Order of two Bloch levels at Γ in a face-centred orthorhombic lattice with space group Fdd2

A particle in the infinite continuum has H = −∇² + V, with

V = −3 C₁ − 1.5 C₂
C₁ = cos(x + y) sin z − cos(x − y) cos z
C₂ = cos(3x + y) sin z + cos(3x − y) cos z

The coordinates are the phases bᵢ·r of the conventional cell's reciprocal basis, so ∇² = ∂x² + 1.5∂y² + 2∂z², with energies in units of ħ²b₁²/2m. Reciprocal vectors G = (h, j, l) have integer entries that are all even or all odd, and |G|² = h² + 1.5j² + 2l².

At Bloch vector k = (0, 0, 0), sector A is odd under (x, y, z) → (−x + π/2, y + π/2, z + π/2) and (x + π/2, −y + π/2, z + π/2). Sector B is even under (−x + π/2, y + π/2, z + π/2), and odd under (x + π/2, −y + π/2, z + π/2). Bound their lowest levels, E_A and E_B, and Δ = E_B − E_A.

Bounds are rounded outwards (lower ones down, upper ones up). Percentages, and bounds on Δ for this V, come from the printed numbers.

Term by term V ≥ −(3×2 + 1.5×2) = −9, and subdividing the cell proves V ≥ v = −4.75.

Sector A has symmetrized waves of kinetic energy 4, 4.5, 4.5, …, of which twelve are needed.

function | kinetic energy t | mean square
f₁ = cos 2x | 4 | 1/2
f₂ = cos(x + y) cos z − cos(x − y) sin z | 4.5 | 1/2
f₃ = cos(x + y) sin z + cos(x − y) cos z | 4.5 | 1/2
f₄ = cos 2y | 6 | 1/2
f₅ = sin 2z | 8 | 1/2
f₆ = sin 2x sin 2y | 10 | 1/4
f₇ = cos(3x + y) sin z − cos(3x − y) cos z | 12.5 | 1/2
f₈ = cos 2x cos 2y cos 2z | 18 | 1/8
f₉ = cos 2x cos 2y sin 2z | 18 | 1/8
f₁₀ = cos 4x cos 2z | 24 | 1/4
f₁₁ = cos(5x + y) sin z + cos(5x − y) cos z | 28.5 | 1/2
f₁₂ = sin 4x sin 2y sin 2z | 30 | 1/8

C₁f₁ = −(1/2) f₂ + (1/2) f₇
C₂f₁ = (1/2) f₃ + (1/2) f₁₁
Vf₁ = 1.5 f₂ − 0.75 f₃ − 1.5 f₇ − 0.75 f₁₁
C₁f₂ = −(1/2) f₁ − (1/2) f₄ + (1/2) f₅ + (1/2) f₉
C₂f₂ = (1/2) f₆ + (1/2) f₈ + (1/2) f₁₀ − (1/2) f₁₂
Vf₂ = 1.5 f₁ + 1.5 f₄ − 1.5 f₅ − 0.75 f₆ − 0.75 f₈ − 1.5 f₉ − 0.75 f₁₀ + 0.75 f₁₂

So f₁ has energy θ = 4, and squared couplings (after normalization) w₂ = 1.5² = 2.25, w₃ = 0.75² = 0.5625, w₇ = 1.5² = 2.25 and w₁₁ = 0.75² = 0.5625. Orthogonal to f₁ and f₂, H ≥ t + v ≥ 4.5 − 4.75 = −0.25. So E = −0.42 is a lower bound if the Schur complement of H − E on f₁ and f₂ is nonnegative. Each other function lowers that by at most the product of its couplings over t + v − E, which leaves 1/2 × [[a, b], [b, c]], with
a = 4.42 − 0.5625/0.17 − 2.25/8.17 − 0.5625/24.17 ≥ 0.812
c = 4.92 − 2.25/1.67 − 2.25/3.67 − 0.28125/5.67 − 0.703125/13.67 − 0.28125/19.67 − 0.140625/25.67 ≥ 2.838
b = 1.5
As a > 0 and ac ≥ b², E_A ≥ −0.42. From above, f₁ + u f₂ has energy (4 + 3 u + 4.5 u²)/(1 + u²), and u = −0.85 gives E_A ≤ 2.73.

Sector B starts at t = 4, 4.5, 4.5, …, of which eleven are needed.

function | t | mean square
g₁ = sin 2x | 4 | 1/2
g₂ = sin(x + y) sin z + sin(x − y) cos z | 4.5 | 1/2
g₃ = sin(x + y) cos z − sin(x − y) sin z | 4.5 | 1/2
g₄ = cos 2x sin 2y | 10 | 1/4
g₅ = sin(3x + y) sin z − sin(3x − y) cos z | 12.5 | 1/2
g₆ = sin 2y cos 2z | 14 | 1/4
g₇ = sin 2x cos 2y sin 2z | 18 | 1/8
g₈ = sin 2x cos 2y cos 2z | 18 | 1/8
g₉ = sin 4x cos 2z | 24 | 1/4
g₁₀ = sin(5x + y) sin z + sin(5x − y) cos z | 28.5 | 1/2
g₁₁ = cos 4x sin 2y sin 2z | 30 | 1/8

C₁g₁ = −(1/2) g₃ + (1/2) g₅
C₂g₁ = −(1/2) g₂ + (1/2) g₁₀
Vg₁ = 0.75 g₂ + 1.5 g₃ − 1.5 g₅ − 0.75 g₁₀
C₁g₃ = −(1/2) g₁ − (1/2) g₆ + (1/2) g₇
C₂g₃ = (1/2) g₄ − (1/2) g₈ + (1/2) g₉ + (1/2) g₁₁
Vg₃ = 1.5 g₁ − 0.75 g₄ + 1.5 g₆ − 1.5 g₇ + 0.75 g₈ − 0.75 g₉ − 0.75 g₁₁

Here θ = 4, and w₂ = 0.75² = 0.5625, w₃ = 1.5² = 2.25, w₅ = 1.5² = 2.25 and w₁₀ = 0.75² = 0.5625. Keeping g₁ and g₃, with E = −0.41 below 4.5 − 4.75:
a = 4.41 − 0.5625/0.16 − 2.25/8.16 − 0.5625/24.16 ≥ 0.595
c = 4.91 − 0.28125/5.66 − 1.125/9.66 − 0.703125/13.66 − 0.28125/19.66 − 0.140625/25.66 ≥ 4.672
b = 1.5
As a > 0 and ac ≥ b², E_B ≥ −0.41. From above, g₁ + u g₃ has energy (4 + 3 u + 4.5 u²)/(1 + u²), and u = −0.85 gives E_B ≤ 2.73.

So far −3.14 ≤ Δ ≤ 3.15, which leaves the order open. Now let P project on a sector's n functions of least kinetic energy, listed above or not. Ritz's upper bound ignores the rest. Schur's lower bound keeps the couplings to them, but lowers V to −4.75 among them. Aronszajn's lowers W = V + 4.75 ≥ 0 to WP(PWP)⁻¹PW, and also bounds the second level, which Temple's inequality needs.

sector | n | Ritz (upper) | Schur | Aronszajn | Temple | (upper − best lower)/splitting | time
A | 1 | 4.00 | −0.87 | −0.32 | no bound | 1176% | 4 ms
A | 3 | 2.56 | 0.34 | 0.91 | no bound | 449% | 4 ms
A | 7 | 2.08 | 1.82 | 1.85 | 0.65 | 63% | 3 ms
A | 16 | 1.938 | 1.910 | 1.911 | 1.610 | 7.3% | 5 ms
A | 36 | 1.91490 | 1.91442 | 1.91443 | 1.90442 | 0.13% | 7 ms
A | 81 | 1.9144783 | 1.9144707 | 1.9144707 | 1.9141862 | 0.0021% | 17 ms
A | 179 | 1.91447112 | 1.91447111 | 1.91447110 | 1.91447085 | 2.7×10⁻⁶% | 75 ms
B | 1 | 4.00 | −0.87 | −0.32 | no bound | 1176% | 4 ms
B | 3 | 2.56 | 2.07 | 2.14 | 0.33 | 114% | 4 ms
B | 8 | 2.330 | 2.266 | 2.269 | 1.818 | 17% | 4 ms
B | 18 | 2.298 | 2.278 | 2.279 | 2.084 | 5.2% | 5 ms
B | 41 | 2.28220 | 2.28186 | 2.28187 | 2.27566 | 0.090% | 9 ms
B | 94 | 2.2819035 | 2.2819021 | 2.2819021 | 2.2818540 | 0.00038% | 21 ms

Hence 0.36743098 ≤ Δ ≤ 0.36743239, and A is lower. Among all the levels at this k (uncertified), E_A is band 2 and E_B is band 3.

First-order perturbation theory gives Δ = 0, missing the splitting. Second order gives 4 − 2.8125/0.5 − 2.25/8.5 − 0.5625/24.5 ≈ −1.913 for A, which is provably too low, by about 1042% of |Δ|. For B it gives 4 − 2.8125/0.5 − 2.25/8.5 − 0.5625/24.5 ≈ −1.913, which is provably too low, by about 1142% of |Δ|.

By Hellmann–Feynman, ⟨C⟩ is a level's slope in that term's amplitude. Every term has mean 0 in f₁ and g₁. The means in the converged states are uncertified, and the last column is proved.

term | mean in state A | in state B | Δ without the term
C₁ | 0.80 | 0.57 | [−0.000001, 0.000001]
C₂ | 0.25 | 0.31 | [0.423, 0.424]